Three-index conditions on a few orbitals: oxygen difluoride (OF₂), (14e, 9o)

The model geometry is C2v, with these bond lengths in Å: each O–F 1.38. Angle: F1–O–F2 104°. H is the Coulomb Hamiltonian of 14 electrons in the 9 natural orbitals of a ¹A₁ CASSCF/def2-SVP solution, with 6 inner orbitals (4 a₁, 2 b₂) kept full. This finite model is defined by its integrals in double precision, and its lower bounds say nothing about the continuum.

Orbitals (C2v labels; main atomic weights):
1 (b₁): π(O–F); F 2p 76%, O 2p 24%
2 (a₂): nonbonding π; F 2p 100%
3 (b₁): π*(O–F); O 2p 76%, F 2p 24%
4 (b₂): nonbonding; F 2p 98%
5 (a₁): nonbonding; F 2p 54%, O 2s 42%
6 (b₂): σ(O–F); F 2p 62%, O 2p 37%
7 (a₁): σ(O–F); O 2p 49%, F 2p 49%
8 (a₁): σ*(O–F); F 2p 44%, O 2p 40%
9 (b₂): σ*(O–F); O 2p 56%, F 2p 37%

The determinant Φ with occupations |222222200⟩ lies at −273.2165 hartree. E is H's lowest singlet eigenvalue, in millihartree (mEh) from there, and −E will be called the correlation energy. On which orbitals must T1 and T2′ be imposed to mend the DQG lower bound?

Energy bounds are rounded outwards (lower ones down, upper ones up). The gaps and percentages that follow come from the printed numbers.

⟨H⟩ is linear in the one- and two-electron density matrices (the moments), so its minimum under conditions that every state obeys is a lower bound, here certified in interval arithmetic. The minimizing moments are called the optimum. With annihilators a, occupations n = a†a and their total N, ⟨B†B⟩ ≥ 0 for any linear combination B of monomials aa (D), a†a† (Q) or a†a (G). For aaa (T1) or a†aa (T2), the three-electron terms cancel in ⟨B†B + BB†⟩ ≥ 0. T2′ is ⟨B†B + CC†⟩ ≥ 0, where C is of type a†aa and B adds single annihilators to it. The moments are spin-invariant, and obey the sum rules ⟨X(N − 14)⟩ = ⟨XS_z⟩ = 0 for X = 1 or a†a.

Full CI (151 ¹A₁ functions) gives a state Ψ with the leading weights |222222200⟩ 0.916, |222221111⟩ 0.033, |222222020⟩ 0.015, |222220202⟩ 0.012, |222220220⟩ 0.0071, |222222002⟩ 0.0049 and occupations 2.000, 1.999, 1.996, 1.996, 1.995, 1.923, 1.920, 0.091, 0.080. Ψ proves E ≤ −122.990 and is numerically exact, so a lower bound's gap to that is its own slack. DQG gives E ≥ −127.75 in 0.4 s, a gap of 4.76 mEh, or 3.9% of the correlation energy.

Restricted to k orbitals, T1 and T2′ are matrices with one row for each operator, or k(2k² − k + 1) spin-adapted rows. The DQG optimum, with (uncertified) occupations 1.999, 1.999, 1.993, 1.994, 1.993, 1.920, 1.916, 0.097, 0.088, violates them by over 10⁻⁵ on 2 of the 36 pairs, 21 of the 84 triples and 72 of the 126 quadruples of orbitals. An eigenvalue is the least value of a condition's mean square over B with coefficients of norm 1. Each line below adds the conditions on one of the most violated sets to DQG, or on all sets of a size at once, as separate matrices.
orbitals | rows | lowest eigenvalue | E ≥ | DQG gap closed
{3,5} | 14 | −0.00037 | −127.73 | 0.4%
{3,7} | 14 | −0.00004 | −127.75 | 0%
{6,7,9} | 48 | −0.00078 | −127.73 | 0.4%
{4,6,7} | 48 | −0.00052 | −127.73 | 0.4%
{1,3,5} | 48 | −0.00051 | −127.69 | 1.3%
{6,7,8,9} | 116 | −0.0055 | −127.11 | 13%
{4,6,7,8} | 116 | −0.0018 | −127.63 | 2.5%
{5,6,7,9} | 116 | −0.0016 | −127.51 | 5.0%
{4,6,7,9} | 116 | −0.0015 | −127.62 | 2.7%
all pairs | 504 | – | −127.73 | 0.4%
all triples | 4032 | – | −127.58 | 3.6%

Now grow the best of those quadruples, 6, 7 [σ(O–F)] and 8, 9 [σ*(O–F)], by adding each time the orbital that exposes the lowest eigenvalue. The DQG optimum violates T1 on the set. Take B₁ = a₈↓a₈↑a₆↑, B₂ = a₉↑a₈↓a₇↑, B₃ = a₉↓a₈↑a₇↑ and B₄ = a₈↓a₇↑a₆↑ (braces are anticommutators).
rounded mean of | Ψ | DQG
{B₁†, B₁} = n₆↑n₈↑n₈↓ + (1−n₆↑)(1−n₈↑)(1−n₈↓) = 1 − n₆↑ − n₈↑ − n₈↓ + n₆↑n₈↑ + n₆↑n₈↓ + n₈↑n₈↓ | 0.029567 | 0.039341
{B₂†, B₂} = n₇↑n₈↓n₉↑ + (1−n₇↑)(1−n₈↓)(1−n₉↑) | 0.019471 | 0.017946
{B₃†, B₃} = n₇↑n₈↑n₉↓ + (1−n₇↑)(1−n₈↑)(1−n₉↓) | 0.015798 | 0.017810
{B₄†, B₄} = n₆↑n₇↑n₈↓ + (1−n₆↑)(1−n₇↑)(1−n₈↓) | 0.004242 | 0.003479
{B₁†, B₂} = −[n₈↓ + (1−n₈↓)]a†₆↑a†₈↑a₉↑a₇↑ = −a†₆↑a†₈↑a₉↑a₇↑ | −0.022366 | −0.025350
{B₁†, B₃} = [n₈↑ + (1−n₈↑)]a†₆↑a†₈↓a₉↓a₇↑ = a†₆↑a†₈↓a₉↓a₇↑ | 0.019420 | 0.023753
{B₁†, B₄} = [n₆↑n₈↓ − (1−n₆↑)(1−n₈↓)]a†₈↑a₇↑ = −(1 − n₆↑ − n₈↓)a†₈↑a₇↑ | 0.000295 | 0.000478
{B₂†, B₃} = [n₇↑ + (1−n₇↑)]a†₈↓a†₉↑a₉↓a₈↑ = a†₈↓a†₉↑a₉↓a₈↑ | −0.016370 | −0.015211
{B₂†, B₄} = [n₇↑n₈↓ − (1−n₇↑)(1−n₈↓)]a†₉↑a₆↑ = −(1 − n₇↑ − n₈↓)a†₉↑a₆↑ | −0.000103 | −0.002295
{B₃†, B₄} = −[n₇↑ + (1−n₇↑)]a†₈↑a†₉↓a₈↓a₆↑ = −a†₈↑a†₉↓a₈↓a₆↑ | 0.000449 | 0.002088
For B = 10B₁ + 11B₂ − 5B₃ + 9B₄, the last column gives ⟨B†B + BB†⟩ = 100×0.039341 + 121×0.017946 + 25×0.017810 + 81×0.003479 − 220×0.025350 − 100×0.023753 + 180×0.000478 + 110×0.015211 − 198×0.002295 − 90×0.002088 = −0.002765, against 0.981719 in Ψ.
The DQG optimum violates T2′ on the set. Take B₁ = a†₇↓a₈↑a₆↑, B₂ = a†₆↓a₈↑a₇↑ and B₃ = a†₈↓a₉↑a₈↑.
rounded mean of | Ψ | DQG
{B₁†, B₁} = n₆↑(1−n₇↓)n₈↑ + (1−n₆↑)n₇↓(1−n₈↑) = n₇↓ − n₆↑n₇↓ + n₆↑n₈↑ − n₇↓n₈↑ | 0.0272 | 0.0353
{B₂†, B₂} = (1−n₆↓)n₇↑n₈↑ + n₆↓(1−n₇↑)(1−n₈↑) | 0.0134 | 0.0082
{B₃†, B₃} = n₈↑(1−n₈↓)n₉↑ + (1−n₈↑)n₈↓(1−n₉↑) | 0.0022 | 0.0009
{B₁†, B₂} = −[n₈↑ + (1−n₈↑)]a†₆↑a†₆↓a₇↓a₇↑ = −a†₆↑a†₆↓a₇↓a₇↑ | −0.0180 | −0.0169
{B₁†, B₃} = −[n₈↑ + (1−n₈↑)]a†₆↑a†₈↓a₉↑a₇↓ = −a†₆↑a†₈↓a₉↑a₇↓ | −0.0029 | −0.0016
{B₂†, B₃} = −[n₈↑ + (1−n₈↑)]a†₇↑a†₈↓a₉↑a₆↓ = −a†₇↑a†₈↓a₉↑a₆↓ | 0.0006 | −0.0015
For B = B₁ + 2B₂ + 2B₃, the last column gives ⟨B†B + BB†⟩ = 0.0353 + 4×0.0082 + 4×0.0009 − 4×0.0169 − 4×0.0016 − 8×0.0015 = −0.0143, against 0.0108 in Ψ. With 116 rows on {6,7,8,9} (0.5 s), E ≥ −127.11: 13% of the DQG gap is closed.

Adding orbital 1, 2, 3, 4 or 5 would expose an eigenvalue of −0.00046, −0.00029, −0.0011, −0.0016 or −0.0020, so 5 [nonbonding] is next. The previous optimum violates T2′ on the enlarged set. Take B₁ = a†₉↓a₇↑a₅↑, B₂ = a†₅↓a₈↑a₆↑ and B₃ = a†₅↓a₉↑a₅↑, with {B₁†, B₂} = 0.
rounded mean of | Ψ | optimum
{B₁†, B₁} = n₅↑n₇↑(1−n₉↓) + (1−n₅↑)(1−n₇↑)n₉↓ = n₉↓ + n₅↑n₇↑ − n₅↑n₉↓ − n₇↑n₉↓ | 0.93565 | 0.93034
{B₂†, B₂} = (1−n₅↓)n₆↑n₈↑ + n₅↓(1−n₆↑)(1−n₈↑) | 0.02186 | 0.02453
{B₃†, B₃} = n₅↑(1−n₅↓)n₉↑ + (1−n₅↑)n₅↓(1−n₉↑) | 0.00111 | 0.00067
{B₁†, B₃} = [n₅↑ + (1−n₅↑)]a†₅↓a†₇↑a₉↓a₉↑ = a†₅↓a†₇↑a₉↓a₉↑ | −0.02262 | −0.02569
{B₂†, B₃} = [(1−n₅↓) + n₅↓]a†₆↑a†₈↑a₉↑a₅↑ = a†₆↑a†₈↑a₉↑a₅↑ | 0.00243 | 0.00297
For B = B₁ − 3B₂ + 25B₃, the last column gives ⟨B†B + BB†⟩ = 0.93034 + 9×0.02453 + 625×0.00067 − 50×0.02569 − 150×0.00297 = −0.16014, against 0.33064 in Ψ. With 230 rows on {5,6,7,8,9} (0.7 s), E ≥ −126.09: 35% of the DQG gap is closed.

Adding orbital 1, 2, 3 or 4 would expose an eigenvalue of −0.00024, −0.00012, −0.0011 or −0.0019, so 4 [nonbonding] is next. The previous optimum violates T2′ on the enlarged set. Take B₁ = a†₄↓a₉↑a₇↑, B₂ = a†₄↓a₈↑a₆↑, B₃ = a†₆↓a₈↑a₆↑ and B₄ = a†₇↓a₉↑a₆↑, with {B₁†, B₃} = 0.
rounded mean of | Ψ | optimum
{B₁†, B₁} = (1−n₄↓)n₇↑n₉↑ + n₄↓(1−n₇↑)(1−n₉↑) = n₄↓ − n₄↓n₇↑ − n₄↓n₉↑ + n₇↑n₉↑ | 0.02454 | 0.02639
{B₂†, B₂} = (1−n₄↓)n₆↑n₈↑ + n₄↓(1−n₆↑)(1−n₈↑) | 0.02152 | 0.02294
{B₃†, B₃} = n₆↑(1−n₆↓)n₈↑ + (1−n₆↑)n₆↓(1−n₈↑) | 0.01930 | 0.02010
{B₄†, B₄} = n₆↑(1−n₇↓)n₉↑ + (1−n₆↑)n₇↓(1−n₉↑) | 0.01345 | 0.01238
{B₁†, B₂} = [(1−n₄↓) + n₄↓]a†₇↑a†₉↑a₈↑a₆↑ = a†₇↑a†₉↑a₈↑a₆↑ | 0.02237 | 0.02407
{B₁†, B₄} = [n₉↑ + (1−n₉↑)]a†₇↑a†₇↓a₆↑a₄↓ = a†₇↑a†₇↓a₆↑a₄↓ | −0.00144 | −0.00194
{B₂†, B₃} = −[n₆↑n₈↑ − (1−n₆↑)(1−n₈↑)]a†₆↓a₄↓ = (1 − n₆↑ − n₈↑)a†₆↓a₄↓ | 0.00073 | 0.00122
{B₂†, B₄} = −[n₆↑ + (1−n₆↑)]a†₇↓a†₈↑a₉↑a₄↓ = −a†₇↓a†₈↑a₉↑a₄↓ | −0.00078 | −0.00070
{B₃†, B₄} = −[n₆↑ + (1−n₆↑)]a†₇↓a†₈↑a₉↑a₆↓ = −a†₇↓a†₈↑a₉↑a₆↓ | −0.01448 | −0.01433
For B = 4B₁ − 4B₂ + 2B₃ + 3B₄, the last column gives ⟨B†B + BB†⟩ = 16×0.02639 + 16×0.02294 + 4×0.02010 + 9×0.01238 − 32×0.02407 − 24×0.00194 − 16×0.00122 + 24×0.00070 − 12×0.01433 = −0.01038, against 0.01809 in Ψ. With 402 rows on {4,5,6,7,8,9} (1.2 s), E ≥ −124.679: 65% of the DQG gap is closed.

Adding orbital 1, 2 or 3 would expose an eigenvalue of −0.00017, −0.00009 or −0.0013, so 3 [π*(O–F)] is next. With 644 rows on {3,4,5,6,7,8,9} (1.6 s), E ≥ −124.033: 78% of the DQG gap is closed.

Adding orbital 1 or 2 would expose an eigenvalue of −0.00078 or −0.00046, so 1 [π(O–F)] is next. The previous optimum violates T2′ on the enlarged set. Take B₁ = a†₃↓a₆↑a₁↑, B₂ = a†₃↓a₆↑a₃↑ and B₃ = a†₁↓a₆↑a₃↑.
rounded mean of | Ψ | optimum
{B₁†, B₁} = n₁↑(1−n₃↓)n₆↑ + (1−n₁↑)n₃↓(1−n₆↑) = n₃↓ − n₁↑n₃↓ + n₁↑n₆↑ − n₃↓n₆↑ | 0.00182 | 0.00303
{B₂†, B₂} = n₃↑(1−n₃↓)n₆↑ + (1−n₃↑)n₃↓(1−n₆↑) | 0.00019 | 0.00065
{B₃†, B₃} = (1−n₁↓)n₃↑n₆↑ + n₁↓(1−n₃↑)(1−n₆↑) | 0.00021 | 0.00043
{B₁†, B₂} = [(1−n₃↓)n₆↑ − n₃↓(1−n₆↑)]a†₁↑a₃↑ = −(n₃↓ − n₆↑)a†₁↑a₃↑ | −0.00009 | −0.00012
{B₁†, B₃} = −[n₆↑ + (1−n₆↑)]a†₁↑a†₁↓a₃↓a₃↑ = −a†₁↑a†₁↓a₃↓a₃↑ | −0.00040 | −0.00064
{B₂†, B₃} = −[n₃↑n₆↑ − (1−n₃↑)(1−n₆↑)]a†₁↓a₃↓ = (1 − n₃↑ − n₆↑)a†₁↓a₃↓ | −0.00010 | −0.00050
For B = B₁ + 2B₂ + 3B₃, the last column gives ⟨B†B + BB†⟩ = 0.00303 + 4×0.00065 + 9×0.00043 − 4×0.00012 − 6×0.00064 − 12×0.00050 = −0.00082, against 0.00051 in Ψ. With 968 rows on {1,3,4,5,6,7,8,9} (3.9 s), E ≥ −123.567: 88% of the DQG gap is closed.

Orbital 2 [nonbonding π] comes last. The previous optimum violates T2′ on the enlarged set. Take B₁ = a†₈↓a₃↑a₂↑, B₂ = a†₃↓a₈↑a₂↑, B₃ = a†₂↓a₉↑a₂↑ and B₄ = a†₁↓a₈↑a₂↑.
rounded mean of | Ψ | optimum
{B₁†, B₁} = n₂↑n₃↑(1−n₈↓) + (1−n₂↑)(1−n₃↑)n₈↓ = n₈↓ + n₂↑n₃↑ − n₂↑n₈↓ − n₃↑n₈↓ | 0.953844 | 0.952704
{B₂†, B₂} = n₂↑(1−n₃↓)n₈↑ + (1−n₂↑)n₃↓(1−n₈↑) | 0.001270 | 0.001543
{B₃†, B₃} = n₂↑(1−n₂↓)n₉↑ + (1−n₂↑)n₂↓(1−n₉↑) | 0.000248 | 0.000446
{B₄†, B₄} = (1−n₁↓)n₂↑n₈↑ + n₁↓(1−n₂↑)(1−n₈↑) | 0.000215 | 0.000259
{B₁†, B₂} = −[n₂↑ + (1−n₂↑)]a†₃↑a†₃↓a₈↓a₈↑ = −a†₃↑a†₃↓a₈↓a₈↑ | 0.032550 | 0.036551
{B₁†, B₃} = −[n₂↑ + (1−n₂↑)]a†₂↓a†₃↑a₉↑a₈↓ = −a†₂↓a†₃↑a₉↑a₈↓ | −0.009057 | −0.012172
{B₁†, B₄} = [n₂↑ + (1−n₂↑)]a†₁↓a†₃↑a₈↓a₈↑ = a†₁↓a†₃↑a₈↓a₈↑ | 0.001721 | 0.000219
{B₂†, B₃} = −[n₂↑ + (1−n₂↑)]a†₂↓a†₈↑a₉↑a₃↓ = −a†₂↓a†₈↑a₉↑a₃↓ | −0.000362 | −0.000572
{B₂†, B₄} = −[n₂↑n₈↑ − (1−n₂↑)(1−n₈↑)]a†₁↓a₃↓ = (1 − n₂↑ − n₈↑)a†₁↓a₃↓ | 0.000140 | 0.000118
{B₃†, B₄} = −[n₂↑ + (1−n₂↑)]a†₁↓a†₉↑a₈↑a₂↓ = −a†₁↓a†₉↑a₈↑a₂↓ | 0.000076 | 0.000146
For B = B₁ − 31B₂ − 22B₃ + 24B₄, the last column gives ⟨B†B + BB†⟩ = 0.952704 + 961×0.001543 + 484×0.000446 + 576×0.000259 − 62×0.036551 + 44×0.012172 + 48×0.000219 − 1364×0.000572 − 1488×0.000118 − 1056×0.000146 = −0.029475, against 0.098858 in Ψ. With 1,386 rows on {1,2,3,4,5,6,7,8,9} (6.5 s), E ≥ −123.222: 95% of the DQG gap is closed, and 0.232 mEh (0.19% of the correlation energy) is left.

Leaving one orbital out loses part of the full gain, from DQG to T1 and T2′ on all orbitals:
orbital | occupation in Ψ | E ≥ | share of the full gain lost
1 [π(O–F)] | 2.000 | −123.748 | 12%
2 [nonbonding π] | 1.999 | −123.567 | 7.6%
3 [π*(O–F)] | 1.996 | −124.360 | 25%
4 [nonbonding] | 1.996 | −125.26 | 45%
5 [nonbonding] | 1.995 | −125.94 | 60%
6 [σ(O–F)] | 1.923 | −127.19 | 88%
7 [σ(O–F)] | 1.920 | −127.10 | 86%
8 [σ*(O–F)] | 0.091 | −126.83 | 80%
9 [σ*(O–F)] | 0.080 | −127.03 | 84%

So 6 of the 9 orbitals, with 29% of the rows, bring 68% of what all 9 gain.